Intermediate Hamiltonians for the isochrone potential

In the continuum in three dimensions, H = −½∇² + V(r) (ħ = 1, unit mass), with V(r) = −20/(1 + √(1 + r²)). Bound the lowest level E with ℓ = 0 and with ℓ = 1, by splitting off a solvable Coulomb Hamiltonian H₀ and projecting the rest on N functions. Errors, in brackets, are relative to the binding energy.

Bounds are rounded outwards (lower ones down, upper ones up), and the Sturmians' κ and Z in the safe direction. Errors come from the printed numbers; those marked "under" are worst cases, rounded up.

Write H = H₀ + W with W > 0. By Cauchy–Schwarz, W ≥ Σ|i⟩(B⁻¹)ᵢⱼ⟨j| for any N functions, where Bᵢⱼ = ⟨i|1/W|j⟩. Bazley takes H₀'s lowest eigenstates, so the levels are bounded below by those of an N×N matrix, but capped at the first level of H₀ that is left out. Ritz's upper bound uses ⟨i|W|j⟩ in place of B⁻¹. Integrals and eigenvalues are enclosed in interval arithmetic, and errors are measured from the middle of a validated node count's interval. The tables give that matrix's lowest eigenvalue, the cap, and the resulting bounds.

For ℓ = 0, −7.35703818 < E < −7.35703817, and the next level is between −5.1716 and −5.1715. The base potential −21/r leaves W = 21/r − 20/(1 + √(1 + r²)). H₀'s levels begin −220.5, −441/8 and −24.5, and its first two reduced radial functions are r e^(−21r) and (1 − 21r/2)r e^(−21r/2). In the first, ⟨1/W⟩ ≈ 0.00356425, whose inverse 280.564 replaces ⟨W⟩ ≈ 431.017. For N = 2, with normalized functions, B ≈ [[0.003564246, −0.001436954], [−0.001436954, 0.01612467]] and B⁻¹ ≈ [[291.020, 25.9343], [25.9343, 64.3279]].
N | matrix's lowest | cap | lower | Ritz | lower, next level
1 | 60.06 | −441/8 | −55.2 (650%) | 211 (2970%) | −55.2 (967%)
2 | −0.295 | −24.5 | −24.5 (233%) | 4.1 (156%) | −24.5 (374%)
3 | −6.595 | −441/32 | −13.79 (87%) | −5.90 (20%) | −13.79 (167%)
4 | −7.35918 | −8.82 | −8.82 (20%) | −7.276 (1.1%) | −8.82 (71%)
6 | −7.3757 | −4.5 | −7.376 (0.26%) | −7.345 (0.16%) | −5.186 (0.28%)
The cap sets the lower bound on E at N = 1, 2, 3 and 4.

The deeper base −26/r, tuned for N = 6, has the levels −338, −84.5 and −338/9. In its lowest state, ⟨1/W⟩ ≈ 0.002286925, whose inverse 437.268 replaces ⟨W⟩ ≈ 666.011. For N = 2, with normalized functions, B ≈ [[0.002286925, −0.0008961771], [−0.0008961771, 0.009888302]] and B⁻¹ ≈ [[453.370, 41.0889], [41.0889, 104.853]].
N | matrix's lowest | cap | lower | Ritz | lower, next level
1 | 99.3 | −84.5 | −84.5 (1050%) | 329 (4570%) | −84.5 (1530%)
2 | 5.05 | −338/9 | −37.6 (411%) | 11.4 (255%) | −37.6 (627%)
3 | −5.374 | −169/8 | −21.2 (188%) | −4.31 (41%) | −21.2 (310%)
4 | −7.176 | −13.52 | −13.52 (84%) | −6.98 (5.1%) | −13.52 (161%)
6 | −7.3718 | −338/49 | −7.372 (0.20%) | −7.3475 (0.13%) | −6.90 (33%)
The cap sets the lower bound on E at N = 1, 2, 3 and 4.

Bound Coulomb states are not complete, but the Sturmians Sₙ, which are r e^(−κr) times Laguerre polynomials orthonormal in the weight 1/r, are. With a base −Z/r, they make H₀ + ½κ² diagonal, with entries κ(n + 1) − Z for n = 0, 1, …. Projecting W on Sₙ/r then proves E ≥ −½κ² if that diagonal plus B⁻¹ is positive, and no omitted entry is negative. Any Z ≥ 20 keeps W positive, and Z is taken about as large as the omitted entries allow. The Ritz column uses its own κ, at which −½κ² is its result, with a safety margin of 0.00002%. For N = 1, κ = 10.5 and Z = 21 give the entries −10.5 and 0, and B⁻¹ ≈ 20.0311 lifts the first to 9.5. For N = 2, κ = 7 and Z = 21 give the entries −14, −7 and 0. Then B ≈ [[0.05117616, −0.002726102], [−0.002726102, 0.05530516]], and the sum [[5.59179, 0.965719], [0.965719, 11.1291]] has determinant 61.
N | κ | Z | lower | Sturmian Ritz | time
1 | 10.5 | 21 | −55.2 (650%) | −4.68 (36%) | 0.1 s
2 | 7 | 21 | −24.5 (233%) | −6.73 (8.5%) | 0.3 s
3 | 5.25 | 21 | −13.79 (87%) | −7.280 (1.0%) | 0.5 s
4 | 4.2 | 21 | −8.82 (20%) | −7.3545 (0.034%) | 0.7 s
6 | 3.835893164 | 26.8 | −7.357038183 (under 2×10⁻⁷%) | −7.3570366 (0.000021%) | 0.9 s
From below, six Sturmians beat the best result with six bound states.

For ℓ = 1, −5.99721270 < E < −5.99721268, and the next level is between −4.354704 and −4.354703. With the base −21/r, H₀'s levels begin −441/8, −24.5 and −441/32, and its first two reduced radial functions are r²e^(−21r/2) and (1 − 7r/2)r²e^(−7r). In the first, ⟨1/W⟩ ≈ 0.01311117, whose inverse 76.2708 replaces ⟨W⟩ ≈ 100.410. For N = 2, with normalized functions, B ≈ [[0.01311117, −0.005654169], [−0.005654169, 0.04033932]] and B⁻¹ ≈ [[81.1777, 11.3783], [11.3783, 26.3845]].
N | matrix's lowest | cap | lower | Ritz | lower, next level
1 | 21.15 | −24.5 | −24.5 (309%) | 45.3 (855%) | −24.5 (463%)
2 | −2.629 | −441/32 | −13.79 (130%) | −0.56 (91%) | −13.79 (217%)
3 | −5.724 | −8.82 | −8.82 (47%) | −5.40 (10%) | −8.82 (103%)
4 | −5.996974 | −49/8 | −6.13 (2.2%) | −5.9880 (0.15%) | −6.13 (41%)
6 | −5.9973126 | −441/128 | −5.997313 (0.0017%) | −5.99710 (0.0019%) | −4.35494 (0.0054%)
The cap sets the lower bound on E at N = 1, 2, 3 and 4.

The deeper base −27/r, tuned for N = 6, has the levels −729/8, −40.5 and −729/32. In its lowest state, ⟨1/W⟩ ≈ 0.00747092, whose inverse 133.852 replaces ⟨W⟩ ≈ 172.349. For N = 2, with normalized functions, B ≈ [[0.007470923, −0.002972419], [−0.002972419, 0.02105525]] and B⁻¹ ≈ [[141.818, 20.0208], [20.0208, 50.3205]].
N | matrix's lowest | cap | lower | Ritz | lower, next level
1 | 42.73 | −40.5 | −40.5 (575%) | 81.3 (1460%) | −40.5 (830%)
2 | 1.648 | −729/32 | −22.8 (280%) | 4.9 (182%) | −22.8 (424%)
3 | −4.714 | −14.58 | −14.58 (143%) | −4.06 (32%) | −14.6 (235%)
4 | −5.888 | −81/8 | −10.13 (69%) | −5.79 (3.5%) | −10.13 (133%)
6 | −5.9972539 | −729/128 | −5.997254 (0.00069%) | −5.997167 (0.00076%) | −5.70 (31%)
The cap sets the lower bound on E at N = 1, 2, 3 and 4.

With Sturmians, the entries are κ(n + 2) − Z. For N = 1, κ = 7 and Z = 21 give the entries −7 and 0, and B⁻¹ ≈ 18.1414 lifts the first to 11. For N = 2, κ = 5.25 and Z = 21 give the entries −10.5, −5.25 and 0. Then B ≈ [[0.05800735, −0.005919611], [−0.005919611, 0.06448722]], and the sum [[6.90221, 1.59744], [1.59744, 10.4036]] has determinant 69.
N | κ | Z | lower | Sturmian Ritz | time
1 | 7 | 21 | −24.5 (309%) | −4.29 (28%) | 60 ms
2 | 5.25 | 21 | −13.79 (130%) | −5.65 (5.8%) | 0.2 s
3 | 4.2 | 21 | −8.82 (47%) | −5.965 (0.54%) | 0.3 s
4 | 3.5 | 21 | −6.13 (2.2%) | −5.99673 (0.0080%) | 0.5 s
6 | 3.463296895 | 27.7 | −5.997212692 (under 3×10⁻⁷%) | −5.9972114 (0.000022%) | 0.8 s
From below, six Sturmians beat the best result with six bound states.